Density-matrix bounds for quintet VF as its bond stretches, (10e, 9o)

The bond length is set to r = 1.5, 1.76, 2.1, 2.6, 3 and 3.5 Å. At each point H is the Coulomb Hamiltonian of 10 electrons in the 9 natural orbitals of a ⁵B₂ CASSCF/cc-pVDZ solution, with 11 inner orbitals (7 a₁, 2 b₁, 2 b₂) kept full. This finite model is defined by its integrals in double precision, and its lower bounds say nothing about the continuum.

Orbitals at 1.76 Å (C2v labels; main atomic weights; outer means beyond the valence shells):
1 (b₁): F 2pπ
2 (a₁): σ on F; F 2p 86%
3 (b₂): F 2pπ
4 (b₁): V 3dπ
5 (a₁): on V; V 3d 54%, V 4s 35%
6 (a₂): V 3dδ
7 (a₁): on V; V 4s 49%, V 3d 46%
8 (b₂): outer F pπ
9 (a₁): outer F pσ

E(r) is H's lowest quintet eigenvalue, in millihartree (mEh) from −1042.403 hartree. The correlation energy will mean its depth below Φ, the high-spin determinant of these orbitals with most weight in that state. How do the lower bounds hold up along this path, and what do they prove about its shape?

Energy bounds are rounded outwards (lower ones down, upper ones up). The gaps and percentages that follow come from the printed numbers.

⟨H⟩ is linear in the one- and two-electron density matrices (the moments), so its minimum under conditions that every state obeys is a lower bound, here certified in interval arithmetic. The minimizing moments are called the optimum. With annihilators a, occupations n = a†a and their total N, ⟨B†B⟩ ≥ 0 for any linear combination B of monomials aa (D), a†a† (Q) or a†a (G). For aaa (T1) or a†aa (T2), the three-electron terms cancel in ⟨B†B + BB†⟩ ≥ 0. T2′ is ⟨B†B + CC†⟩ ≥ 0, where C is of type a†aa and B adds single annihilators to it. The moments are averaged over the quintet (Ψ's below, too), and obey the sum rules ⟨S²⟩ = 6 and ⟨X(N − 10)⟩ = 0 for X = 1 or a†a.

Full CI gives the trial state Ψ (⁵B₂), which is numerically exact, so the gaps below are the lower bounds' own slack.
r | natural occupations | weight of Φ | correlation energy | E ≤
1.5 Å | 2.00 1.98 1.98 1.00 1.00 1.00 1.00 0.02 0.02 | 0.98 | 56.0 | 27.297
1.76 Å | 2.00 1.98 1.98 1.00 1.00 1.00 1.00 0.02 0.02 | 0.98 | 53.8 | −53.382
2.1 Å | 2.00 1.98 1.98 1.00 1.00 1.00 1.00 0.02 0.02 | 0.98 | 55.5 | −43.242
2.6 Å | 2.00 1.98 1.97 1.00 1.00 1.00 1.00 0.03 0.02 | 0.98 | 57.8 | 18.282
3 Å | 2.00 1.98 1.97 1.00 1.00 1.00 1.00 0.03 0.02 | 0.98 | 58.5 | 65.357
3.5 Å | 2.00 1.98 1.96 1.00 1.00 1.00 1.00 0.04 0.02 | 0.97 | 61.1 | 110.704

Lower bounds, with each gap as a share of the correlation energy:
r | DQ | DQG | DQG+T1 | DQG+T1+T2′
1.5 Å | −1079 (1976%) | 21.52 (10%) | 25.786 (2.7%) | 27.086 (0.38%)
1.76 Å | −1709 (3077%) | −57.22 (7.1%) | −54.621 (2.3%) | −53.539 (0.29%)
2.1 Å | −2189 (3866%) | −46.80 (6.4%) | −44.339 (2.0%) | −43.406 (0.30%)
2.6 Å | −2629 (4580%) | 14.29 (6.9%) | 17.210 (1.9%) | 18.116 (0.29%)
3 Å | −2891 (5054%) | 60.16 (8.9%) | 64.220 (1.9%) | 65.173 (0.31%)
3.5 Å | −3179 (5384%) | 101.55 (15%) | 109.257 (2.4%) | 110.436 (0.44%)
mean seconds | 0.3 | 0.5 | 1.5 | 9.7

Next is the DQG optimum, uncertified. An eigenvalue is the least value of a condition's mean square over B with coefficients of norm 1 (– if above −10⁻⁵).
r | DQG gap | largest difference from Ψ's occupations | T1 eigenvalue | T2 eigenvalue | gap closed by T1
1.5 Å | 5.777 | 0.0048 | −0.0063 | −0.0091 | 74%
1.76 Å | 3.838 | 0.0027 | −0.0052 | −0.010 | 68%
2.1 Å | 3.558 | 0.0039 | −0.0070 | −0.015 | 69%
2.6 Å | 3.992 | 0.0078 | −0.0092 | −0.020 | 73%
3 Å | 5.197 | 0.018 | −0.010 | −0.024 | 78%
3.5 Å | 9.154 | 0.073 | −0.013 | −0.026 | 84%

At 1.76 Å, Ψ has the leading weights |222111100⟩ 0.981, |211111111⟩ 0.0076, |220111120⟩ 0.0050 (digits are occupations of that point's natural orbitals, in order). The DQG optimum violates T1, for example on orbitals 4 [V 3dπ] and 9 [outer F pσ]. For B = a₉↑a₄↓a₄↑ (braces are anticommutators), {B†, B} = n₄↑n₄↓n₉↑ + (1−n₄↑)(1−n₄↓)(1−n₉↑) = 1 − n₄↑ − n₄↓ − n₉↑ + n₄↑n₄↓ + n₄↑n₉↑ + n₄↓n₉↑ has the rounded mean 0.000 in Ψ, but −0.002 in that optimum. Alone, this inequality gives E ≥ −57.17, closing 1.3% of the gap.

That optimum also violates T2, for example on orbitals 2 [σ on F] and 4 [V 3dπ]. For B = a†₂↓a₄↓a₄↑, {B†, B} = (1−n₂↓)n₄↑n₄↓ + n₂↓(1−n₄↑)(1−n₄↓) = n₂↓ − n₂↓n₄↑ − n₂↓n₄↓ + n₄↑n₄↓ has the rounded mean 0.000 in Ψ, but −0.002 in that optimum. Alone, this inequality gives E ≥ −57.17, closing 1.3% of the gap.

At 3.5 Å, where the DQG gap is largest in mEh, Ψ has the leading weights |222111100⟩ 0.971, |220111120⟩ 0.011, |211111111⟩ 0.0079. The DQG optimum violates T2, for example on orbitals 4 [V 4sσ] and 8 [outer σ]. For B = a†₈↓a₈↑a₄↑, {B†, B} = n₄↑n₈↑(1−n₈↓) + (1−n₄↑)(1−n₈↑)n₈↓ = n₈↓ + n₄↑n₈↑ − n₄↑n₈↓ − n₈↑n₈↓ has the mean 0.006 in Ψ, but −0.011 in that optimum. Alone, this inequality gives E ≥ 102.12, closing 6.2% of the gap.

That optimum also violates T1, for example on orbitals 3 [σ on F], 4 [V 4sσ] and 8 [outer σ]. For B = a₈↑a₄↑a₃↑, {B†, B} = n₃↑n₄↑n₈↑ + (1−n₃↑)(1−n₄↑)(1−n₈↑) = 1 − n₃↑ − n₄↑ − n₈↑ + n₃↑n₄↑ + n₃↑n₈↑ + n₄↑n₈↑ has the rounded mean 0.000 in Ψ, but −0.013 in that optimum. Alone, this inequality gives E ≥ 102.11, closing 6.1% of the gap.

One point's lower bound and another's upper bound enclose E(3.5 Å) − E(1.76 Å), which the trial energies put at 164.086.
conditions | at least | at most | width over that
DQG | 101.55 − (−53.382) = 154.932 | 110.704 − (−57.22) = 167.924 | 7.9%
DQG+T1 | 109.257 − (−53.382) = 162.639 | 110.704 − (−54.621) = 165.325 | 1.6%
DQG+T1+T2′ | 110.436 − (−53.382) = 163.818 | 110.704 − (−53.539) = 164.243 | 0.26%
DQG proves that 1.76 Å is the lowest of these points in this orbital space, whereas DQ cannot rule out 1.5 Å, 2.1 Å, 2.6 Å, 3 Å or 3.5 Å.